A moment hierarchy for spins 3/2 on a polyhedron of 9 triangles and 3 pentagons

All 11 sites have spin s = 3/2. H = Σ J Sᵢ·Sⱼ over 21 bonds:
J = 1 on the path 1–2–…–11, 1–5, 1–7, 2–5, 2–10, 3–5, 4–6, 4–9, 5–7, 8–10, 8–11, 9–11
It has 4,194,304 states and 6 site symmetries. Enclose its ground-state energy E₀.

Bounds are rounded outwards (lower ones down, upper ones up). Gaps and percentages come from the printed bounds.

Luttinger–Tisza. As a matrix, J + diag(μ) ⪰ 0 for μ = 2 on {1,3,6}, 2.6 on {2,4,7}, 1.5 on {5}, 1.48 on {8,9,10} and 1.66 on {11}. Then H + ½Σ μSᵢ² is a sum of squares, and E₀ ≥ −½Σ μ s(s+1) = −½(3×2×3.75 + 3×2.6×3.75 + 1.5×3.75 + 3×1.48×3.75 + 1.66×3.75) ≥ −40.125. With s² instead, unentangled states have ⟨H⟩ ≥ −24.075.

Or split H into solvable pieces and their symmetry images, and add up the minima. S(A) sums the spins on the sites A:
  0.5 S(8,9,10,11)² ≥ 0
  0.25 S(1,2,5)² ≥ 0.25×(1/2)×(3/2) = 0.1875; likewise S(1,5,7)², S(2,3,5)², S(3,4,5)², S(4,5,6)² and S(5,6,7)²
  0.5 S₂·S(1,10) ≥ −0.5×(3/2)×(3 + 1) = −3; likewise S₂·S(3,10), S₄·S(3,9), S₄·S(6,9), S₇·S(1,8) and S₇·S(6,8)
Pairs in several pieces get their full J: 2×0.5 = 1 on 1–2, 1–5, 2–5, 2–10 (and pairs equivalent by symmetry). Subtract the squares' s(s+1) terms, 6.5×3.75 = 24.375. So E₀ ≥ 6×0.1875 − 6×3 − 24.375 = −41.25. Luttinger–Tisza's optimum would make 0.5 S₂·S(1,10) ≈ −3.10, below its minimum.

From above, couple spins of sizes a and b to c (a ⊗ b → c), step by step. In a coupled state Sᵢ acts as gᵢS(A) (projection theorem), with g = 1 at first. Joining A to B adds the energy K times the product S(A)·S(B), where K = Σ J gᵢgⱼ over the bonds between them:
  Align S(1,3,6) to 9/2: g = 1/3.
  Align S(2,7) to 3: g = 1/2.
  Align S(4,11) to 3: g = 1/2.
  S(1,3,6) with S₅, 9/2 ⊗ 3/2 → 4: product (20 − 24.75 − 3.75)/2 = −4.25, K = 3×1×(1/3) = 1, energy −4.25; g scales by (24.75 − 4.25)/20 = 41/40 and −1/40.
  S₈ with S₁₀, 3/2 ⊗ 3/2 → 1: product (2 − 3.75 − 3.75)/2 = −2.75, K = 1, energy −2.75; g scales by 1/2 and 1/2.
  S(1,3,5,6) with S(8,10), 4 ⊗ 1 → 5: product (30 − 20 − 2)/2 = 4, K = 0, energy 0; g scales by (20 + 4)/30 = 4/5 and 1/5.
  S(1,3,5,6,8,10) with S(2,7), 5 ⊗ 3 → 2: product (6 − 30 − 12)/2 = −18, K = 4×1×(41/150)×(1/2) + 2×1×(−1/50)×(1/2) + 2×1×(1/10)×(1/2) = 47/75, energy −11.28; g scales by (30 − 18)/6 = 2 and −1.
  S(1,2,3,5,6,7,8,10) with S₉, 2 ⊗ 3/2 → 7/2: product (15.75 − 6 − 3.75)/2 = 3, K = 2×1×(1/5) = 0.4, energy 1.2; g scales by (6 + 3)/15.75 = 4/7 and 3/7.
  S(1,2,3,5…10) with S(4,11), 7/2 ⊗ 3 → 1/2: product (0.75 − 15.75 − 12)/2 = −13.5, K = 2×1×(164/525)×(1/2) + 1×(−4/175)×(1/2) + 2×1×(4/35)×(1/2) + 2×1×(3/7)×(1/2) = 443/525, energy −3987/350.
So E₀ ≤ −4.25 − 2.75 − 11.28 + 1.2 − 3987/350 = −1993/70, with S = 1/2.

Matrix-product states of spin 1/2 keeping 10, 30, 100 and 300 multiplets (3 s) certify E₀ ≤ −30.740, −31.059, −31.116 and −31.118. From below, minimize ⟨H⟩ over moments that obey ⟨O†O⟩ ≥ 0 for O in a growing span of operators, and two commutator conditions that any ground state meets. Quadratics are Sᵢ·Sⱼ, Sᵢ×Sⱼ and the symmetric traceless tensors SᵢᵃSⱼᵇ (also with i = j). Gaps are relative to the best trial energy, −31.118:
  the identity and the 11 spins, which is Luttinger–Tisza with the best μ (16 moments, <0.1 s): E₀ ≥ −40.100, gap 29%
  + quadratics on the 21 bonds (161 moments, <0.1 s): E₀ ≥ −32.657, gap 4.9%
  + quadratics on 48 pairs within distance 2 (321 moments, 0.2 s): E₀ ≥ −32.089, gap 3.1%
  + quadratics on all 55 pairs (329 moments, 0.2 s): E₀ ≥ −31.982, gap 2.8%
  + ⟨[H, Sᵢ·Sⱼ×Sₖ]⟩ = 0 (329 moments, 0.2 s): E₀ ≥ −31.919, gap 2.6%
  + ⟨[O†, [H, O]]⟩ ≥ 0 (329 moments, 0.7 s): E₀ ≥ −31.836, gap 2.3%
  + Sᵢ(Sⱼ·Sₖ) and Sᵢ·Sⱼ×Sₖ on connected sites (2063 moments, 4 s): E₀ ≥ −31.437, gap 1.0%
So −2.8580 ≤ E₀/11 ≤ −2.8289. Entanglement gains at least −24.075 + 31.118 = 7.043, and the enclosure's width, 0.319, is 4.5% of that.

The quadratics gain 8.118 in reaching −31.982. That bound falls to −32.930 (12% of the gain lost) without Sᵢ·Sⱼ, falls to −37.686 (70% of the gain lost) without Sᵢ×Sⱼ and falls to −31.992 (under 1% of the gain lost) without the tensors.

Uncertified mean ⟨Sᵢ·Sⱼ⟩ in the last relaxation (trial state in brackets), for 27 of the 55 pairs:
  distance 1: −2.21 (−2.27) on 6 pairs like 1–2, −1.69 (−1.49) on 3 pairs like 1–5, 0.14 (−0.01) on 3 pairs like 2–5, −2.45 (−2.20) on 3 pairs like 2–10, −0.52 (−0.69) on 3 pairs like 8–9, −1.55 (−1.45) on 3 pairs like 8–11
  distance 2: 1.94 (1.96) on 3 pairs like 1–3
  distance 3: 0.30 (0.33) on 3 pairs like 1–9
The pieces' gap of 33% arises as the trial state's unrounded correlations give 0.5 S(8,9,10,11)² ≈ 1.1 against 0, 0.25 S(1,2,5)² ≈ 0.93 against 0.1875 and 0.5 S₂·S(1,10) ≈ −2.23 against −3.

With ⟨H⟩ at most the trial energy, quadratics and commutators certify that in any ground state ⟨Sᵢ·Sⱼ⟩, averaged over the 3 pairs like 2–5, is in [−1.47, 1.63], which leaves its sign open. Likewise S(S+1) ≤ 7, so the total spin is at most 3/2.